N-representability conditions along a potential curve: starting from one C–N π bond and one C–O σ bond of cyanic acid with its O–C bond stretched to 1.45 Å

We compare three geometries.
A. Cyanic acid (CHNO, SMILES OC#N), with its O–C bond stretched from 1.28 to 1.45 Å. Bond lengths in Å: C–N 1.14.
B. Cyanic acid, with its O–C bond stretched from 1.28 to 2.05 Å. Bond lengths in Å: C–N 1.14.
C. Cyanic acid, with its O–C bond stretched from 1.28 to 2.95 Å. Bond lengths in Å: C–N 1.14.

We keep 4 electrons in 4 atom-centred combinations of RHF/cc-pVDZ orbitals, and freeze the other 18. They are 1 = sp(O→C), 2 = sp(C→O), 3 = p(C), 4 = p(N). At B, 1 = p(O→C). At C, 1 = p(O→C).

H = Σ h_pq E_pq + ½ Σ (pq|rs)(E_pq E_rs − δ_qr E_ps), where E_pq = a_p†a_q + b_p†b_q, and a and b annihilate up and down electrons. Our bounds are for this finite model, defined by these rounded integrals, with h_pq = h_qp, (pq|rs) = (qp|rs) = (rs|pq) and all others zero. Repulsion integrals under 2 were replaced by their mean field. All energies are in millihartree. H leaves out the nuclear repulsion and the frozen electrons' energy, which change with the geometry, so only the gaps can be compared between geometries. Each integral is given at A/B/C.
h11 = −1987/−1429/−1140, h22 = −2009/−1840/−1724, h33 = −1725/−1598/−1529, h44 = −1409/−1381/−1350, h12 = −469/−132/−21, h13 = −6/1/1, h14 = −6/−3/−1, h23 = 7/−1/0, h24 = −13/0/2, h34 = −185/−186/−186
(11|11) = 1020/808/720, (11|22) = 534/353/232, (11|33) = 382/269/195, (11|44) = 227/179/153, (22|22) = 809/712/650, (22|33) = 618/576/552, (22|44) = 330/320/311, (33|33) = 642/636/632, (33|44) = 388/387/386, (44|44) = 744/752/750
(12|12) = 16/8/3, (23|23) = 75/70/75, (24|24) = 3/4/3, (34|34) = 8/8/8
(11|12) = −10/−22/−14, (11|14) = 4/0/0, (11|23) = 3/2/0, (11|34) = −17/−7/−3, (22|12) = 27/0/−6, (22|23) = 2/0/0, (22|34) = −19/−18/−17, (33|12) = 5/−6/−8, (33|13) = 0/2/0, (33|23) = 3/4/0, (33|34) = −4/−4/−5, (44|12) = −2/−7/−14, (44|23) = 2/0/0, (44|34) = −8/−9/−10
(13|23) = 0/0/4, (23|24) = −11/−11/−10

We want one set of conditions that bounds the energy E of the lowest singlet well at all three geometries. Which are needed where? The variational 2-RDM (two-electron reduced density matrix) lower bound, or bootstrap, is a semidefinite program. Its unknowns are the one- and two-body moments (expectation values), and it minimizes ⟨H⟩ under conditions that the true state meets. The moments that it finds, the minimizer, need not be those of any state. They can be taken real, and averaged over spin rotations. We start with the sum rules ⟨N⟩ = 4, ⟨E_pq N⟩ = 4⟨E_pq⟩ and ⟨S²⟩ = 0, and with ⟨O†O⟩ ≥ 0 for every O that removes two electrons (the P condition), adds two (Q) or moves one (G). At each step we try further conditions, going on to larger ones, up to a limit, if none gains much. We shortlist them by their results, and from that list keep the cheapest that lowers the largest gap at least half as much as the best.

For orbital 1, say, α1 = a1†a1, β1 = b1†b1, α1′ = 1 − α1, n1 = E11, m1 = 2 − n1, q1 = n1 − 1, S1 is its spin, and s1 projects on single occupation. Numbers are computed in floating point unless they are called proved. Proved bounds are rounded outwards. Unproved energies and gains can be off by 1 in their last digit, as we round them so that they add up. Working uses the printed numbers, an expectation value given without working uses the unrounded moments, and a 0 may be a small number rounded.

The upper bounds come from trial states. Their main configurations are given as the number of electrons in each orbital, with their weights rounded down.
At A, the lowest singlet eigenvector is at −5748.174, with 1111 38.6%, 2011 18.8%, 1102 11.4%, 0211 8.4%, 1120 8.3%, 2002 5.0%.
At B, the lowest singlet eigenvector is at −4657.518, with 1111 51.7%, 1102 14.5%, 1120 10.7%, 0211 8.1%, 2011 6.9%, 0202 3.0%.
At C, the lowest singlet eigenvector is at −4268.076, with 1111 63.6%, 1102 15.7%, 1120 14.0%, 0211 3.1%, 0202 1.3%, 2011 1.0%.

Step 1. P, Q and G leave gaps of 1.803, 3.485 and 5.132.

We look at A. We show a few of the moments, rounded, in units of 10⁻⁴. We mostly pick ones that differ a lot from the trial state's, or that a test below depends on.
moment | meaning | trial state | minimizer
S1·S3 | spin correlation of sp(O→C) and p(C) | −189 | −220
S1·S4 | spin correlation of sp(O→C) and p(N) | 176 | 219
S2·S3 | spin correlation of sp(C→O) and p(C) | 177 | 219
S3·S4 | spin correlation of p(C) and p(N) | −4935 | −4969
E32² | a pair from sp(C→O) to p(C) | −49 | −73
E32E42 | electrons from sp(C→O) to p(C) and from sp(C→O) to p(N) | −7 | 88
E41E32 | electrons from sp(O→C) to p(N) and from sp(C→O) to p(C) | 72 | 139
Against the trial state, the minimizer changes the terms of H that move no electrons by −2.87. Among the others, it saves most on moving two electrons from sp(C→O) to p(C) and p(N) (−0.21), then a pair from sp(C→O) to p(C) (−0.18).

To find the numbered tests, we scan thousands of simple inequalities at the minimizer, and pick a few that it breaks, favouring short ones with a large estimated gain. For contrast, we sometimes add one that it meets.

Erdahl's T2 condition is ⟨O†O + OO†⟩ ≥ 0 for any sum O of products of a creator followed by two annihilators. The three-body terms cancel.
(1) This tests the spins and occupations of sp(C→O), p(C) and p(N) with the T2 operators u = b3†a3a4, v = b3†a1a2 and w = b2†a2a4, writing (u,v) for ⟨u†v + vu†⟩.
(u,u) = ⟨α3β3′α4 + α3′β3α4′⟩ = ⟨½ s3 + ⅔ S3·S4⟩ = ½(6626) + ⅔(−4969) ≈ 0.3
(v,v) = ⟨α1α2β3′ + α1′α2′β3⟩ = ⟨¼ + ¼ q1q2 − ¼ q1q3 − ¼ q2q3 + ⅓ S1·S2 + ⅓ S1·S3 + ⅓ S2·S3⟩ = 2500 + ¼(−4104) − ¼(93) − ¼(−95) + ⅓(−4419) + ⅓(−220) + ⅓(219) ≈ 1.2
(w,w) = ⟨α2β2′α4 + α2′β2α4′⟩ = ⟨½ s2 + ⅔ S2·S4⟩ = ½(5894) + ⅔(−220) ≈ 2800
(u,v) = ⟨a3†a4†a2a1⟩ = ⟨⅙ E31E42 − ⅙ E41E32⟩ = ⅙(144) − ⅙(139) ≈ 0.8
(u,w) = ⟨−a2†b3†b2a3⟩ = ⟨⅔ S2·S3⟩ = ⅔(219) = 146
(v,w) = ⟨a4†b3†b2a1⟩ = ⟨⅙ E31E42 + ⅓ E41E32⟩ = ⅙(144) + ⅓(139) ≈ 70
For O = 17u + 5v − w, (O,O) = 289(0.3) + 25(1.2) + 2800 + 170(0.8) − 34(146) − 10(70) ≈ −2611, which is impossible. The trial state gives 1483. Mixing in 2611/4094 ≈ 64% of the trial state would repair it, so alone it can close at most that much of the gap.

We look at B.
moment | meaning | trial state | minimizer
S1·S4 | spin correlation of p(O→C) and p(N) | 452 | 520
S2·S3 | spin correlation of sp(C→O) and p(C) | 453 | 524
S3·S4 | spin correlation of p(C) and p(N) | −4955 | −5075
E32E42 | electrons from sp(C→O) to p(C) and from sp(C→O) to p(N) | 21 | 361
E41E23 | electrons from p(O→C) to p(N) and from p(C) to sp(C→O) | −3737 | −3936
Against the trial state, the minimizer changes the terms of H that move no electrons by −5.43. Among the others, it saves most on moving two electrons from sp(C→O) to p(C) and p(N) (−0.75).

(2) An orbital that is empty or doubly occupied acts as a spin ½ (Anderson's pseudospin), which adding a pair flips. W = ¼[(n1 − 1)(n2 − 1) − (E12² + E21²)] is a product of the pseudospins of p(O→C) and sp(C→O). It is ¼ or −¾ if neither is singly occupied, and otherwise 0. So W ≥ −¾(1 − s2).
⟨¾(1 − s2) + W⟩ = ⟨¾ − ¾ s2 + ¼ q1q2 − ½ E21²⟩ = 7500 − ¾(7721) + ¼(−2275) − ½(2261) = 10, so it holds. The trial state gives 17.5.

(3) This tests the amplitude for moving two electrons from p(O→C) and p(C) to sp(C→O) and p(N) with the T2 operators u = b3†a3a4, v = b2†a1a3 and w = b1†a1a4.
(u,u) = ⟨α3β3′α4 + α3′β3α4′⟩ = ⟨½ s3 + ⅔ S3·S4⟩ = 2
(v,v) = ⟨α1β2′α3 + α1′β2α3′⟩ = ⟨¼ − ¼ q1q2 + ¼ q1q3 − ¼ q2q3 + ⅓ S1·S2 + ⅓ S1·S3 + ⅓ S2·S3⟩ = 1271
(w,w) = ⟨α1β1′α4 + α1′β1α4′⟩ = ⟨½ s1 + ⅔ S1·S4⟩ = 4210
(u,v) = ⟨a4†b2†b3a1⟩ = ⟨⅙ E21E43 + ⅓ E41E23⟩ = 131
(u,w) = ⟨−a1†b3†b1a3⟩ = ⟨⅔ S1·S3⟩ = −351
(v,w) = ⟨−a4†b2†b1a3⟩ = ⟨−⅓ E21E43 − ⅙ E41E23⟩ = −2231
For O = 10u + 4v + 3w, (O,O) = 100(2) + 16(1271) + 9(4210) + 80(131) + 60(−351) + 24(−2231) = −5698, which is impossible. The trial state gives 393.

We look at C.
moment | meaning | trial state | minimizer
q2 | excess electrons in sp(C→O) | 346 | 546
s2 | sp(C→O) singly occupied | 9341 | 9168
S2·S3 | spin correlation of sp(C→O) and p(C) | 785 | 932
S3·S4 | spin correlation of p(C) and p(N) | −4930 | −5057
E32² | a pair from sp(C→O) to p(C) | −23 | −156
Against the trial state, the minimizer changes the terms of H that move no electrons by −9.47. Among the others, it saves most on moving a pair from sp(C→O) to p(C) (−1.00), then an electron from p(O→C) to sp(C→O) (−0.55), then two electrons from sp(C→O) to p(C) and p(N) (−0.38).

(4) The spin of p(O→C) can couple to sp(C→O) only while that holds one electron, and S1·S2 is −¾ in a singlet and ¼ in a triplet. So S1·S2 ≥ −¾ s2.
⟨¾ s2 + S1·S2⟩ = ¾(9168) + (−6815) = 61, so it holds. The trial state gives 161.

(5) This tests the spins and occupations of p(O→C), sp(C→O) and p(C) with the T2 operators u = b2†a1a2 and v = b3†a1a3.
(u,u) = ⟨α1α2β2′ + α1′α2′β2⟩ = ⟨½ s2 + ⅔ S1·S2⟩ = ½(9168) + ⅔(−6815) ≈ 41
(v,v) = ⟨α1α3β3′ + α1′α3′β3⟩ = ⟨½ s3 + ⅔ S1·S3⟩ = ½(6836) + ⅔(−1002) = 2750
(u,v) = ⟨−a2†b3†b2a3⟩ = ⟨⅔ S2·S3⟩ = ⅔(932) ≈ 621
For O = 5u − v, (O,O) = 25(41) + 2750 − 10(621) = −2435, which is impossible. The trial state gives 214.

(6) W = 5 S3·S4 − 3 S2·S3 vanishes unless p(C) has an unpaired electron. If only orbital 4 has one too, W ≥ −15/4, and if only 2 has, W ≥ −¾. If both have, W is ½ in the quartet and −4 or 3 in the doublets. So W ≥ −4 s3.
⟨4 s3 + 5 S3·S4 − 3 S2·S3⟩ = 4(6836) + 5(−5057) − 3(932) = −737, which is impossible. The trial state gives 151. So alone it can close at most 737/888 ≈ 83% of the gap.

T1 is like T2, but for products of three annihilators. Braces limit O to some orbitals. Three sets in braces give the orbitals for each of O's three factors. Doublet or quartet limits O to that spin. We can ask that a few orbitals have a positive reduced density matrix, with only the electron numbers and spins that the other orbitals can complete. Its higher moments are new unknowns, shared with any other condition on those orbitals.
A condition's cost is its number of Lagrange multipliers: one for an equation or inequality, and r(r + 1)/2 for each spin block with r rows, which makes 424 for P, Q and G. Its gain is the rise in the bound when we add it and solve again.
To search for good orbitals for a type of condition, we estimate the gains of many choices at one geometry, solve with up to three of the most promising, and list the best at that geometry. Other candidates may just take the orbitals of a numbered test. In all we solve with 20 conditions, and list 12.
condition | cost | gain at A | gain at B | gain at C | largest gap
(1) alone | 1 | 0.396 | 0.167 | 0.000 | 5.132
(3) alone | 1 | 0.000 | 1.672 | 0.318 | 4.814
(6) alone | 1 | 0.000 | 0.000 | 1.292 | 3.840
density matrix of {1,2} | 15 | 0.000 | 0.002 | 0.614 | 4.518
(1) for every choice of orbitals | 24 | 0.396 | 0.172 | 0.002 | 5.130
(3) for every choice of orbitals | 24 | 0.354 | 1.672 | 0.318 | 4.814
(6) for every choice of orbitals | 24 | 0.000 | 0.000 | 1.292 | 3.840
(5) for every choice of orbitals | 24 | 0.000 | 0.151 | 2.231 | 3.334
T1 on {2,3,4} | 37 | 0.732 | 1.729 | 3.803 | 1.756
T1 on {2}{1,4}{1,2,3} | 51 | 1.422 | 2.550 | 3.570 | 1.562
doublet T1 on {3,4}{3,4}{1,2,3} | 55 | 1.477 | 2.847 | 4.529 | 0.638
T1 on {2,3}{2,3}{1,2,4} | 58 | 1.551 | 2.040 | 2.918 | 2.214
We keep T1 on {2,3,4}, and the gaps become 1.071, 1.756 and 1.329.

Step 2. The largest gap is at B.
moment | meaning | trial state | minimizer
q1q2 | excess electrons in p(O→C) times excess electrons in sp(C→O) | −2291 | −2311
S1·S3 | spin correlation of p(O→C) and p(C) | −514 | −657
S2·S3 | spin correlation of sp(C→O) and p(C) | 453 | 580
S2·S4 | spin correlation of sp(C→O) and p(N) | −514 | −657
E32² | a pair from sp(C→O) to p(C) | −51 | −110

(7) X = q1 + q2, the electrons in p(O→C) and sp(C→O) less 2, takes integer values, so X² ≥ X.
⟨X⟩ = ⟨q1 + q2⟩ = −204 + 240 = 36
⟨X²⟩ = ⟨2 − s1 − s2 + 2 q1q2⟩ = 20000 − 7683 − 7683 + 2(−2311) = 12
⟨½X(X − 1)⟩ = ½(12) − ½(36) = −12, which is impossible. The trial state gives 4.3.

(8) This tests the amplitude for moving two electrons from p(O→C) and p(C) to sp(C→O) and p(N) with the T2 operators u = b2†a1a2, v = b3†a1a3 and w = b3†a2a4.
(u,u) = ⟨α1α2β2′ + α1′α2′β2⟩ = ⟨½ s2 + ⅔ S1·S2⟩ = 52
(v,v) = ⟨α1α3β3′ + α1′α3′β3⟩ = ⟨½ s3 + ⅔ S1·S3⟩ = 2911
(w,w) = ⟨α2β3′α4 + α2′β3α4′⟩ = ⟨¼ − ¼ q2q3 + ¼ q2q4 − ¼ q3q4 + ⅓ S2·S3 + ⅓ S2·S4 + ⅓ S3·S4⟩ = 1785
(u,v) = ⟨−a2†b3†b2a3⟩ = ⟨⅔ S2·S3⟩ = 387
(u,w) = ⟨a4†b2†b3a1⟩ = ⟨⅙ E21E43 + ⅓ E41E23⟩ = 180
(v,w) = ⟨a2†a4†a3a1⟩ = ⟨⅙ E21E43 − ⅙ E41E23⟩ = 2068
For O = 18u − 5v + 4w, (O,O) = 324(52) + 25(2911) + 16(1785) − 180(387) + 144(180) − 40(2068) = −8277, which is impossible. The trial state gives 1681. So alone it can close at most 8277/9958 ≈ 83% of the gap.

We solve with 14 conditions, and list 7.
condition | cost | gain at A | gain at B | gain at C | largest gap
(8) alone | 1 | 0.000 | 0.572 | 0.006 | 1.323
T1 on {1,2} | 3 | 0.001 | 0.118 | 0.120 | 1.638
(7) for every choice of orbitals | 6 | 0.000 | 0.066 | 0.074 | 1.690
density matrix of {1,2} | 15 | 0.001 | 0.118 | 0.121 | 1.638
T1 on {1,2,3} | 37 | 0.243 | 0.135 | 0.148 | 1.621
T1 on {1,2,4} | 37 | 0.150 | 0.134 | 0.155 | 1.622
T2 on {1,2}†{3,4}{3,4} | 39 | 0.579 | 0.792 | 0.492 | 0.964
We keep (8) alone, and the gaps become 1.071, 1.184 and 1.323.

Step 3. The largest gap is at C.
moment | meaning | trial state | minimizer
q2 | excess electrons in sp(C→O) | 346 | 409
S1·S3 | spin correlation of p(O→C) and p(C) | −947 | −1004
E21 | an electron from p(O→C) to sp(C→O) | 4691 | 4815
E43q1 | an electron from p(C) to p(N), times excess electrons in p(O→C) | −322 | −432
E21E43 | electrons from p(O→C) to sp(C→O) and from p(C) to p(N) | 4793 | 5517

(9) This tests the amplitude for moving two electrons from p(O→C) and p(C) to sp(C→O) and p(N) with the T2 operators u = b4†a1b1, v = b3†a1b1 and w = b3†a1b2.
(u,u) = ⟨α1β1β4′ + α1′β1′β4⟩ = ⟨½ − ½ s1 − ½ q1q4⟩ = 425
(v,v) = ⟨α1β1β3′ + α1′β1′β3⟩ = ⟨½ − ½ s1 − ½ q1q3⟩ = 273
(w,w) = ⟨α1β2β3′ + α1′β2′β3⟩ = ⟨¼ + ¼ q1q2 − ¼ q1q3 − ¼ q2q3 − ⅓ S1·S2 + ⅓ S1·S3 − ⅓ S2·S3⟩ = 3982
(u,v) = ⟨b4†b3 − b4†b3α1 − b4†b3β1⟩ = ⟨−½ E43q1⟩ = 216
(u,w) = ⟨−b2†b4†b3b1⟩ = ⟨−⅙ E21E43 + ⅙ E41E23⟩ = −1308
(v,w) = ⟨b2†b1α1 − b2†b1β3⟩ = ⟨⅓ E21 − ½ E21m1 − ⅙ E21q3 + ⅙ E31E23⟩ = −249
For O = 7u − 3v + 2w, (O,O) = 49(425) + 9(273) + 4(3982) − 42(216) + 28(−1308) − 12(−249) = −3498, which is impossible. The trial state gives 1349.

We solve with 18 conditions, and list 8.
condition | cost | gain at A | gain at B | gain at C | largest gap
(9) with any coefficients | 6 | 0.000 | 0.000 | 0.076 | 1.247
density matrix of {1,2} | 15 | 0.001 | 0.041 | 0.117 | 1.206
doublet T1 on {1,2,4} | 36 | 0.150 | 0.054 | 0.149 | 1.174
T1 on {1,2,4} | 37 | 0.150 | 0.054 | 0.149 | 1.174
T2 on {1,2}†{3,4}{3,4} | 39 | 0.579 | 0.346 | 0.486 | 0.838
density matrix of {1,2,3} | 78 | 0.993 | 0.935 | 0.916 | 0.407
doublet T1 on {1,2,3}{1,2,3}{2,3,4} | 153 | 1.025 | 0.958 | 1.097 | 0.226
quartet T2 on {1,3,4}†{1,3,4}{2,3,4} | 171 | 1.020 | 0.851 | 0.848 | 0.475
We keep the density matrix of {1,2,3}, and the gaps become 0.078, 0.249 and 0.407.

T2′ extends T2 by letting each of its two squares add its own single annihilators, on any of the same orbitals, to O.
The non-parallelity error, the largest gap less the smallest, has gone from 3.329 to 0.329. For comparison, P, Q and G would leave 0.033, 0.175 and 0.168 with all of T1 at a cost of 220, or 0.004, 0.027 and 0.008 with all of T2′ at a cost of 2928.

For the conditions that we kept, the Lagrange multipliers write H as a constant plus terms with nonnegative expectation values (a sum-of-squares certificate, too long to print). Rounding them and the trial states, checking in exact arithmetic and rounding the result outwards proves −5748.253 ≤ E(A) ≤ −5748.174, −4657.767 ≤ E(B) ≤ −4657.517 and −4268.483 ≤ E(C) ≤ −4268.076.
Evaluating the certificate in the trial state shows where the remaining gap at C is, rounded so as to add up: 0.010 in P, 0.012 in Q, 0.356 in G, 0.010 in T1 on {2,3,4} and 0.019 in the density matrix of {1,2,3}. The other condition has under 0.001.